Freezing one spin at a time: a lower bound for a 12-site piece of the triangular lattice in the attractive Hubbard model

The sites, with one orbital each, lie on a triangular grid:

 1   2
   3       4   5
 6   7   8   9
  10  11
    12

The 19 nearest-neighbour bonds are 1–2–3, 4–5, 6–7–8–9, 10–11–12, 1–3, 3–6, 3–7, 4–8, 4–9, 5–9, 6–10, 7–10, 7–11, 8–11 and 10–12. The Hamiltonian is H = −t Σ hᵢⱼ + U Σ nᵢ↑nᵢ↓, where hᵢⱼ = Σσ (c†ᵢσ cⱼσ + h.c.) hops along a bond. Here t = −1 and U = −2, so energies are in units of |t|.

We bound E₀, the lowest energy of this finite lattice model with 12 electrons, from below using only 12×12 matrices.

Bounds are rounded outwards (lower ones down, upper ones up), unless marked “about”. Gaps and percentages come from the printed numbers.

The one-electron levels are −2.160, −1.786, −1.575, −1 (three times), −0.780, 0.443, 0.732, 2.016, 2.509 and 3.601, so 12 free electrons close a shell below a gap of 0.220. Minimizing the one-body part and the interaction separately gives about −29.04. From above, the best determinant found gives −23.632 and a Lanczos vector of spin 0 over 853,776 determinants gives E₀ ≤ −24.279, a correlation energy of 0.647.

Every multiplet has a state with six electrons of each spin. Write H = H↑ + H↓, where H↑ has the up spins' one-body terms and half of the interaction. The down electrons don't move in H↑ (a Falicov–Kimball model), so its minimum is found by freezing them on six sites, lowering those by 1, and filling the lowest six levels. H↓ has the same minimum. There are 924 patterns, in 490 symmetry classes, and all were bounded in interval arithmetic in 0.02 s. These are the lowest eight and the highest two. A bond is cut if just one of its ends holds a frozen electron.

frozen on | equivalent patterns | bonds cut | moving electrons there | energy ≥
{1, 3, 4, 7, 9, 10} | 2 | 13 | 4.21 | −12.3997
{1, 3, 4, 9, 10, 11} | 2 | 14 | 4.21 | −12.3917
{1, 2, 3, 4, 9, 10} | 1 | 10 | 4.03 | −12.3770
{3, 4, 7, 9, 10, 11} | 1 | 13 | 4.35 | −12.3706
{1, 2, 3, 4, 7, 10} | 2 | 10 | 4.08 | −12.3600
{1, 2, 3, 4, 10, 11} | 2 | 11 | 4.07 | −12.3518
{1, 2, 4, 7, 9, 10} | 1 | 13 | 4.13 | −12.3518
{1, 2, 4, 9, 10, 11} | 1 | 12 | 4.12 | −12.3385
{6, 7, 8, 10, 11, 12} | 1 | 4 | not unique | −11.7160
{5, 6, 8, 10, 11, 12} | 1 | 9 | not unique | −11.6861

With {1, 3, 4, 7, 9, 10} frozen, the filled levels are −2.945, −2.196, −2 (twice), −1.811 and −1.448, and the next is −1.000. Before rounding, the filled levels add up to the table's first energy, so E₀ ≥ 2×(−12.3997) = −24.7994. That closes 89% of the distance from −29.04 to the upper bound and leaves 80% of the correlation energy.

Nothing yet makes the frozen and the moving electrons share one density, as the two spins do at Sᶻ = 0 in any multiplet. Adding Σ wᵢ(nᵢ↑ − nᵢ↓) to H↑ and subtracting it from H↓ leaves H unchanged, and keeps the halves mirror images. A moving electron now pays wᵢ and a frozen one −wᵢ. The table gives mean densities per spin and site for the pattern above, each rounded on its own, and tuned values of w, with w₁ = 0.

equivalent sites | frozen | moving | trial state | w
1, 2 | 1/2 | 0.59 | 0.61 | 0
3 | 1 | 0.70 | 0.64 | −0.05
4, 9 | 1 | 0.69 | 0.59 | −0.02
5 | 0 | 0.17 | 0.13 | 0.19
6 | 0 | 0.34 | 0.38 | 0.09
7 | 1 | 0.65 | 0.53 | 0.01
8 | 0 | 0.34 | 0.44 | 0.1
10 | 1 | 0.73 | 0.63 | −0.01
11 | 0 | 0.33 | 0.50 | 0.03
12 | 0 | 0.18 | 0.35 | 0.2

lowest patterns now | bonds cut | filled levels' sum ≥ | Σw over the pattern | energy ≥
{1, 3, 4, 7, 9, 10} | 13 | −12.3261 | −0.09 | −12.2361
{1, 4, 5, 7, 9, 11} | 11 | −12.0446 | 0.19 | −12.2346
{1, 4, 5, 6, 7, 11} | 13 | −11.9337 | 0.3 | −12.2337
{1, 4, 5, 6, 9, 11} | 11 | −11.9632 | 0.27 | −12.2332
{1, 3, 4, 7, 8, 10} | 12 | −12.2030 | 0.03 | −12.2330
{1, 3, 4, 8, 10, 11} | 13 | −12.1825 | 0.05 | −12.2325

So E₀ ≥ 2×(−12.2361) = −24.4722, and the gap shrinks by 63%, to 30% of the correlation energy. For other U and electron numbers N the same steps give:

U | N | a lowest pattern at w = 0 | bonds cut | E₀ ≥ | with tuned w | E₀ ≤ (determinant)
−4 | 12 | {3, 4, 7, 9, 10, 11} | 13 | −33.909 | −33.387 | −31.385
0.5 | 12 | {5, 6, 7, 8, 11, 12} | 10 | −15.896 | −15.555 | −15.435
2 | 12 | {1, 5, 6, 8, 11, 12} | 13 | −12.800 | −12.320 | −11.125
4 | 12 | {1, 2, 5, 6, 8, 12} | 13 | −9.909 | −9.320 | −6.614
8 | 12 | {1, 2, 5, 6, 8, 12} | 13 | −6.370 | −5.991 | −3.450
16 | 12 | {1, 3, 5, 8, 10, 12} | 14 | −3.515 | −3.350 | −1.744
−2 | 6 | {6, 7, 8} | 8 | −14.207 | −13.867 | −13.395
−2 | 8 | {3, 7, 10, 11} | 9 | −17.859 | −17.666 | −16.884
−2 | 10 | {3, 4, 7, 9, 10} | 13 | −21.468 | −21.118 | −20.279
−2 | 14 | {1, 3, 4, 7, 9, 10, 11} | 13 | −28.073 | −27.650 | −26.936
−2 | 16 | {1, 3, 4, 5, 7, 8, 10, 12} | 12 | −29.422 | −29.341 | −28.520
−2 | 18 | {1, 2, 4, 5, 6, 7, 8, 11, 12} | 11 | −30.517 | −30.247 | −29.866